Cutting a ring of 8 sites into fragments: lower bounds in the Hubbard model

The eight sites have one orbital each, and the eight bonds are 1–2–…–8 and 1–8. The Hamiltonian is H = −t Σ hᵢⱼ + U Σ nᵢ↑nᵢ↓, where hᵢⱼ = Σσ (c†ᵢσ cⱼσ + h.c.) hops along a bond. Here t = 1 and U = 4, so energies are in units of t.

We bound E₀, the lowest energy of this finite lattice model with eight electrons, using interacting pieces of at most four sites.

Bounds are rounded outwards (lower ones down, upper ones up), unless marked “about”. Gaps and percentages come from the printed numbers.

From above, the best determinant found, which breaks spin symmetry with |n↑ − n↓| up to 0.77, gives −3.748 and a Lanczos vector of spin 0 over 4900 determinants gives E₀ ≤ −4.603, with a hopping energy of −7.64. For a lower bound, put xᵢ = nᵢ − 1 and qᵢ = xᵢ²/2. Since Σxᵢ = 0, the on-site terms equal 4Σqᵢ. If H is cut into pieces, E₀ is at least the sum of their lowest eigenvalues, each taken over all electron numbers N and spins S (Anderson's bound).

Start with the stars (a site and its neighbours). Each term is shared equally among those of the eight pieces that contain it. Like pieces share a row.

piece | how many | N, S | energy ≥
−(1/2)(h₁₂ + h₂₃) + (4/3)(q₁ + q₂ + q₃) | 8 | 3, 1/2 | −0.79311

So E₀ ≥ −8×0.79311 = −6.34488. The pieces' ground states disagree: ⟨q₁⟩ is 0.087 in {1, 2, 3} but 0.143 in {1, 2, 8} (the symmetry-averaged trial state has 0.095). Moving a little of a term to the piece where it contributes the higher energy raises the sum.

The next table tunes the shares, then adds a free-electron piece that spans the whole graph (its minimum is −Σ|one-electron levels|), and then lets overlapping pieces trade terms Sᵢ·Sⱼ, xᵢxⱼ and longer hops that cancel in the sum.

pieces | how many | sites in each | equal | tuned | free piece | trades | gap/hopping energy | seconds
bonds | 8 | 2 | −9.889 | −9.889 | −8.036 | −8.036 | 45% | 0.04
stars | 8 | 3 | −6.345 | −5.767 | −5.767 | −5.767 | 15% | 0.1
connected sets of four | 8 | 4 | −6.260 | −5.442 | −5.442 | −5.033 | 5.6% | 0.2

For the connected sets of four, the three steps remove 49%, 0% and 25% of the equal shares' gap. Without the free piece, the tuned bonds do worse than simply dropping U, which gives about −9.66.

Here is a whole certificate on the connected sets of four, with the shares from the column “trades” rounded. Copies are images under the symmetries of H. A piece's slack is its mean in the symmetry-averaged trial state less its bound.

piece | copies | N, S | energy ≥ | slack
−0.29(h₁₂ + h₃₄) − 0.06h₁₄ − 0.36h₂₃ − 0.03(q₁ + q₄) + 2.03(q₂ + q₃) − 0.26(x₁x₂ + x₃x₄) + 0.52x₂x₃ − 0.05(S₁·S₂ + S₃·S₄) + 0.1S₂·S₃ | 8 | 4, 0 | −0.547 | 0.036
−0.06(h₁₂ + h₁₈ + h₂₃ + h₃₄ + h₄₅ + h₅₆ + h₆₇ + h₇₈) + 0.06(h₁₄ + h₁₆ + h₂₅ + h₂₇ + h₃₆ + h₃₈ + h₄₇ + h₅₈) | 1 | free | −0.679 | 0.160

So E₀ ≥ −8×0.547 − 0.679 = −5.055. The slacks of all copies add up to 0.448, which is this certificate's gap up to rounding, and 64% of that lies in the piece on {1, 2, 3, 4} and its images. The best entry in the table of all the cuts gives −5.033 ≤ E₀ ≤ −4.603.